Is there a gap in a qutrit chain with the moves 00 ↔ 11 and 02 ↔ 10?

Each site of an infinite chain has the states |0⟩, |1⟩, |2⟩, and H = Σhᵢ, where hᵢ acts on 2 consecutive sites as P₁ + 3P₂ + P₃, with orthogonal projectors on
P₁: |00⟩ − 2|11⟩
P₂: 3|02⟩ − 2|10⟩
P₃: the span of |01⟩, |21⟩
Bound Δ, the infimum of the positive spectrum over all finite defects and domain walls between zero-energy states.

All bounds are rounded outwards (lower ones down, upper ones up). The percentage width comes from the printed bounds, as does the percentage after “at least”, which is rounded down.

Up to period 3, the repeating pattern on which no term acts is 2.

Upper bounds. H maps a finite defect in such patterns only to other shapes and positions of it, and any positive level among these is at least Δ. A search of hundreds of defects for low levels gave these examples:
- …222 02121 222… and …222 10121 222… form a closed class, which stays in place. On it 13H = [[53,−18], [−18,51]]. Here the lowest level is (52 − 5√13)/13 ≤ 2.614.
- …222 021 222… and …222 101 222… form a closed class, which stays in place. On it 13H = [[40,−18], [−18,38]]. Here the lowest level is (39 − 5√13)/13 ≤ 1.614.
- …222 1 222… cannot move. On it H = 1.

On 3 sites, h₁+h₂ splits the strings on which it acts into connected classes:
000 011 022 102 110: [[26,−26,0,0,−26], [−26,117,0,0,0], [0,0,135,−90,0], [0,0,−90,195,−90], [−26,0,0,−90,112]]/65, eigenvalues 0.0718, 0.575, 1.86, 2.00, …
001 020 100 111: [[78,0,0,−26], [0,135,−90,0], [0,−90,73,−26], [−26,0,−26,104]]/65, characteristic polynomial 325x⁴ − 1950x³ + 3567x² − 2038x + 108, eigenvalues 0.0589, 0.978, 1.86, 3.10
002 010 112: [[148,−90,−26], [−90,125,0], [−26,0,52]]/65, characteristic polynomial (x − 1)(65x² − 260x + 108), eigenvalues 0.471, 1, 3.53
012 (and 4 more with this spectrum): 1
021 101: [[40,−18], [−18,25]]/13, eigenvalues 1, 4
200 211: [[1,−2], [−2,9]]/5, characteristic polynomial 5x² − 10x + 1, eigenvalues (5 − 2√5)/5, (5 + 2√5)/5
202 210: [[27,−18], [−18,25]]/13, characteristic polynomial 13x² − 52x + 27, eigenvalues (26 − 5√13)/13, (26 + 5√13)/13

A short certificate, checked exactly, is M = 0.2{h₁,h₂} + 0.45{h₂,h₃} + 0.35{h₃,h₄} + 0.4{h₁,h₃} + 0.6{h₂,h₄} + {h₁,h₄} + ΣᵢΣ_P aᵢ(P) g(P) Pᵢ ≥ 0, where h = Σg(P) P:
projector | g | a₁, a₂, a₃, a₄ | g − Σa
P₁ | 1 | 0.05, 0, 0.2, 0.46 | 0.29
P₂ | 3 | 0.2, 1, 1.25, 0.26 | 0.29
P₃ | 1 | 0.01, 0.2, 0.49, 0.01 | 0.29
The anticommutators have total weight 1 at each distance up to 3, as in H², and farther terms commute and have products ≥ 0. So the translates of M add up to at most H² − 0.29H, and Δ ≥ 0.29.

Lower bounds. Let εₘ be the least nonzero level of m consecutive terms with open ends. Terms more than 1 apart commute, so their products are ≥ 0, and ‖h‖ ≤ 3. Squaring the block and adding its translates, as Knabe did, then gives Δ ≥ (mεₘ − 3)/(m − 1), which no length below makes positive. More flexibly, a semidefinite program makes Σᵢⱼhᵢhⱼ/(m − |i − j|) − γΣhᵢ/m + Y⊗1 − 1⊗Y ≥ 0 on the block, where Y acts on the excited states of m − 1 terms, within each class of strings that they connect. Over all translates Y cancels and only distant products are missing, so H² ≥ γH and Δ ≥ γ.
m | largest matrix | εₘ ≥ | in the class of | unknowns in Y | γ | seconds
2 | 5 | 0.0588 | 001 | 4 | fails (≈ −0.92) | 0.03
3 | 12 | 0.1055 | 1200 | 45 | 0.438 | 0.2
4 | 31 | 0.1055 | 12200 | 269 | 0.636 | 0.4
5 | 83 | 0.1055 | 122200 | 1791 | 0.841 | 3
6 | 225 | 0.1055 | 1222200 | – | not run | 0.2

What mattered at m = 5. Each version of that inequality is limited by a worst block state (uncertified), whose products at distance 0, 1, … add up to about the best γ, in units of its energy. With Y = 0 it has ≈0, ≈0, ≈0, 50, 50% of its energy on successive terms (averaged over degenerate states), whereas Y forces equal shares.
version | % of its energy in the leading parts of h | products by distance | γ
Y = 0 | P₁: 50, P₃: 50 | 1.000, −1.118, ≈0, ≈0, ≈0 | none
no products beyond distance 1 | P₁: 49, P₃: 40, P₂: 11 | 1.229, −0.953 | 0.276
full | P₃: 64, P₁: 35, P₂: 1 | 1.029, −0.637, 0.129, 0.193, 0.129 | 0.841

So 0.841 ≤ Δ ≤ 1, a width of 16% of the upper bound. The level ε₆ ≤ 0.1056, with ≈0, ≈0, ≈0, ≈0, 50, 50% of its energy on successive terms (averaged over its degenerate states), lies at least 87% below Δ: the ends put it inside the bulk gap.